Zero-point energy of ³²S³⁵Cl⁺ from local energies

The ³Σ⁻ state of ³²S³⁵Cl⁺, not rotating and with electron spin ignored, is modelled in cm⁻¹ on the whole line by

H = −2.917 d²/dx² + V, V = 39950y² − 1200y³ + 1000y⁴, y = 1 − e⁻ˣ < 1.

Here x = 1.7(r − 1.891) for a bond length r in Å, and the reduced mass 16.702 u gives the kinetic coefficient K = 2.917. V was fitted to CCSD(T)/def2-TZVPP energies from 1.70 to 2.19 Å (rms error 1 cm⁻¹ about its unrounded minimum) and made to keep a single well outside that range; the rounded numbers define H.

Enclose the lowest eigenvalue E₀, and test the spectroscopic formulas for ³²S³⁵Cl⁺ against it. All claims are about this model, not about experiment.

Bounds, including any figure marked "at least", are rounded outwards (lower ones down, upper ones up). Slacks and percentages come from the printed numbers.

Expanding, V = 39950(x² − 1.03x³ + 0.6534x⁴ + …). Perturbation theory then gives levels Y₀₀ + ωₑ(v + ½) − ωₑxₑ(v + ½)², with ωₑ = 2√(2.917·39950) = 682.741972, ωₑxₑ = 2.943840 and Dunham's constant Y₀₀ = 0.037758.

A Morse curve D(y − η)² has levels (2v + 1)√(KD)(1 − η) − K(v + ½)². With D = 39590 and η = 0, V minus that curve is about 360y² − 1200y³ + 1000y⁴, which is at least −0.001 (lowest at y = 0.000). So

E₀ ≥ √(2.917·39590) − 2.917/4 − 0.001 ≥ 339.09.

For A = d/dx + W(y), H = K A†A + U with U = V − KW² + K(1 − y)dW/dy, so E₀ ≥ min U. A linear W repeats the Morse comparison. A term wy² in W would cancel the −1200y³ at w ≈ −1.76, and keeps U bounded below for |w| < √(1000/2.917) = 18.5. Take

W = −0.51501 + 117.048y − 1.756y²,
U ≈ 340.6553 + 0.005195y − 8.615y² − 0.9013y³ + 991y⁴.

U has minima 340.6365 at y = −0.066 and 340.6367 at y = 0.066, so E₀ ≥ 340.636. That removes 98% of the Morse bound's slack. It is still 0.037 under the best upper bound below, 340.6725901. In an uncertified grid solution the discarded K⟨A†A⟩ accounts for 1.0×10⁻⁵ cm⁻¹, and the rest is the mean of U above the bound.

From above, take φ = exp(−116.48x − 117e⁻ˣ). Integrating by parts, 234⟨yⁿ⁺¹⟩ = (1.04 − n)⟨yⁿ⟩ + n⟨yⁿ⁻¹⟩, so ⟨y⟩ = 0.004444, ⟨y²⟩ = 0.00427426401, ⟨y³⟩ = 2.0451×10⁻⁵ and ⟨y⁴⟩ = 5.4627×10⁻⁵. The kinetic energy is 2.917·116.48/2, and

E₀ ≤ ⟨H⟩ ≈ 169.886080 + 170.756847 − 0.024542 + 0.054627, at most 340.67302.

The local energy Hφ/φ ≈ 340.5 + 13.65y + 19.19y² − 1200y³ + 1000y⁴ has variance σ² = 0.86496. Also V ≥ 39590y² − 1, which puts E₁ above 1011. Temple's inequality, E₀ ≥ ⟨H⟩ − σ²/(E₁ − ⟨H⟩), then lowers ⟨H⟩ by 0.86496/(1011 − 340.67302) ≈ 0.001290, to E₀ ≥ 340.67172.

Now multiply φ by a polynomial F(y). Any positive ψ gives Barta's bound E₀ ≥ min Hψ/ψ, which is the factorization with W = −ψ′/ψ; a linear program chooses F for it. Temple's bound uses the F of lowest energy (Ritz's). Each slack is the distance below 340.6725901, relative to the anharmonic shift |E₀ − ωₑ/2| = 0.698.

degree ≤ | Barta | slack | Temple | slack | Ritz (upper) | time
0 | 149.26 | 27400% | 340.67172 | 0.12% | 340.67302 | 300 ms
2 | 173.33 | 24000% | 340.67192 | 0.096% | 340.67291 | 400 ms
4 | none better | – | 340.6725900 | 1.4×10⁻⁵% | 340.6725901 | 600 ms
6 | none better | – | 340.6725900 | 1.4×10⁻⁵% | 340.6725901 | 900 ms
8 | none better | – | 340.6725900 | 1.4×10⁻⁵% | 340.6725901 | 1.6 s

As x → ∞ (y → 1) the local energy tends to V(1) − Kp² = 39750 − 2.917·116.48² = 173.3388032 for every F that is positive at y = 1, because φ decays faster than the true state. No Barta bound of this form can pass that value.

No Barta bound in the table passes Temple's for φ alone. For ³²S³⁵Cl⁺ the best enclosure is 340.6725900 ≤ E₀ ≤ 340.6725901 cm⁻¹. Hence ωₑ/2 = 341.371 is too high by at least 0.69, ωₑ/2 − ωₑxₑ/4 = 340.6350 is too low by at least 0.037 and ωₑ/2 − ωₑxₑ/4 + Y₀₀ = 340.672784 is too high by at least 0.00019.

Gaps and ratios use the printed bounds unless stated. Intermediate decimals and uncertified values are each rounded from full precision. The final lower bound is the table's at degree 4, and the worked certificates are lower rungs.